Building the Kantorovich potential of three electrons on 7 sites of a kagome lattice

A finite lattice model has three electrons, at most one per site. Along two unit vectors at 60°, the sites are A (2,0), B (0,1), C (1,1), D (2,1), E (3,1), F (0,2), G (2,2):

     A
  B C D E
   F   G

The Coulomb pair energy 60/r is rounded to w = 60, 35, 30, 23, 20 at squared distances r² = 1, 3, 4, 7, 9. The mean occupations are ρ = A 0.4, B 0.8, C 0.6, D 0.2, E 0.2, F 0.6, G 0.2. A plan is a mixture of configurations (lists of occupied sites) with these means, and V is the least mean repulsion of any plan. No quantum state with these occupations has less.

The pair energies are
   B  C  D  E  F  G
A 35 60 60 35 30 30
B    60 30 20 60 23
C       60 30 60 35
D          60 35 60
E             23 60
F                30

Given any potential u on the sites, call a configuration's repulsion minus its sum of u its net energy. If c is the lowest of the 35 net energies, averaging gives V ≥ c + Σ u_i ρ_i. Start from the Hartree potential Σ_{j≠i} w_ij ρ_j, rounded: u = A 107, B 101, C 133, D 129, E 86, F 114, G 93. The lowest is ADF, with c = 125 − 107 − 129 − 114 = −225, so V ≥ −225 + 333.4 = 108.4.

If every lowest configuration has at most k electrons in a set S, but ρ(S) > k, raising u on S by δ gains δ(ρ(S) − k), until a fuller configuration ties. Each step scans many sets for an S with a large gain. It lists the configurations that are lowest, then one that ties with them soonest and its present net energy. A site written twice counts double, and is raised by 2δ.
1. S = ABC has ρ = 1.8 but gets 1 from ADF. ABG has 2 there, at 88 − 107 − 101 − 93 = −213, so δ = 12. Now u = (119, 113, 145, 129, 86, 114, 93), c = −237, V ≥ 118.
2. S = ABCF has ρ = 2.4 but gets 2 from ABG, ADF, BCD. ACF has 3 there, at 150 − 119 − 145 − 114 = −228, so δ = 9. Now u = (128, 122, 154, 129, 86, 123, 93), c = −255, V ≥ 121.6.
3. S = BF has ρ = 1.4 but gets 1 from ABG, ACF, ADF, BCD. BDF has 2 there, at 125 − 122 − 129 − 123 = −249, so δ = 6. Now u = (128, 128, 154, 129, 86, 129, 93), c = −261, V ≥ 124.
4. S = BCEFG has ρ = 2.4 but gets at most 2 from ABG, ACF, ADF, BCD, BDF. BCE has 3 there, at 110 − 128 − 154 − 86 = −258, so δ = 3. Now u = (128, 131, 157, 129, 89, 132, 96), c = −267, V ≥ 125.2.
5. S = BCFG has ρ = 2.2 but gets 2 from ABG, ACF, BCD, BCE, BDF. BCG has 3 there, at 118 − 131 − 157 − 96 = −266, so δ = 1. Now u = (128, 132, 158, 129, 89, 133, 97), c = −269, V ≥ 125.4.
6. S = ABBCF has ρ = 3.2 but gets 3 from ABG, ACF, BCD, BCE, BCG, BDF. ABF has 4 there, at 125 − 128 − 132 − 133 = −268, so δ = 1. Now u = (129, 134, 159, 129, 89, 134, 97), c = −272, V ≥ 125.6.

The lowest configurations can now be mixed into ρ, and such a plan attains the bound:
probability | configuration | repulsion | sum of u
0.2 | ABF | 35 + 30 + 60 = 125 | 397
0.2 | ACF | 60 + 30 + 60 = 150 | 422
0.2 | BCE | 60 + 20 + 30 = 110 | 382
0.2 | BCG | 60 + 23 + 35 = 118 | 390
0.2 | BDF | 30 + 60 + 35 = 125 | 397
Hence V = 0.2·125 + 0.2·150 + 0.2·110 + 0.2·118 + 0.2·125 = 125.6, which is 40.84 below the mean field, Σ_{i<j} w_ij ρ_i ρ_j = 166.44. Relative to that 40.84, the gap was 42% initially, 19% after step 1, 3.9% after step 3 and 0.49% after step 5.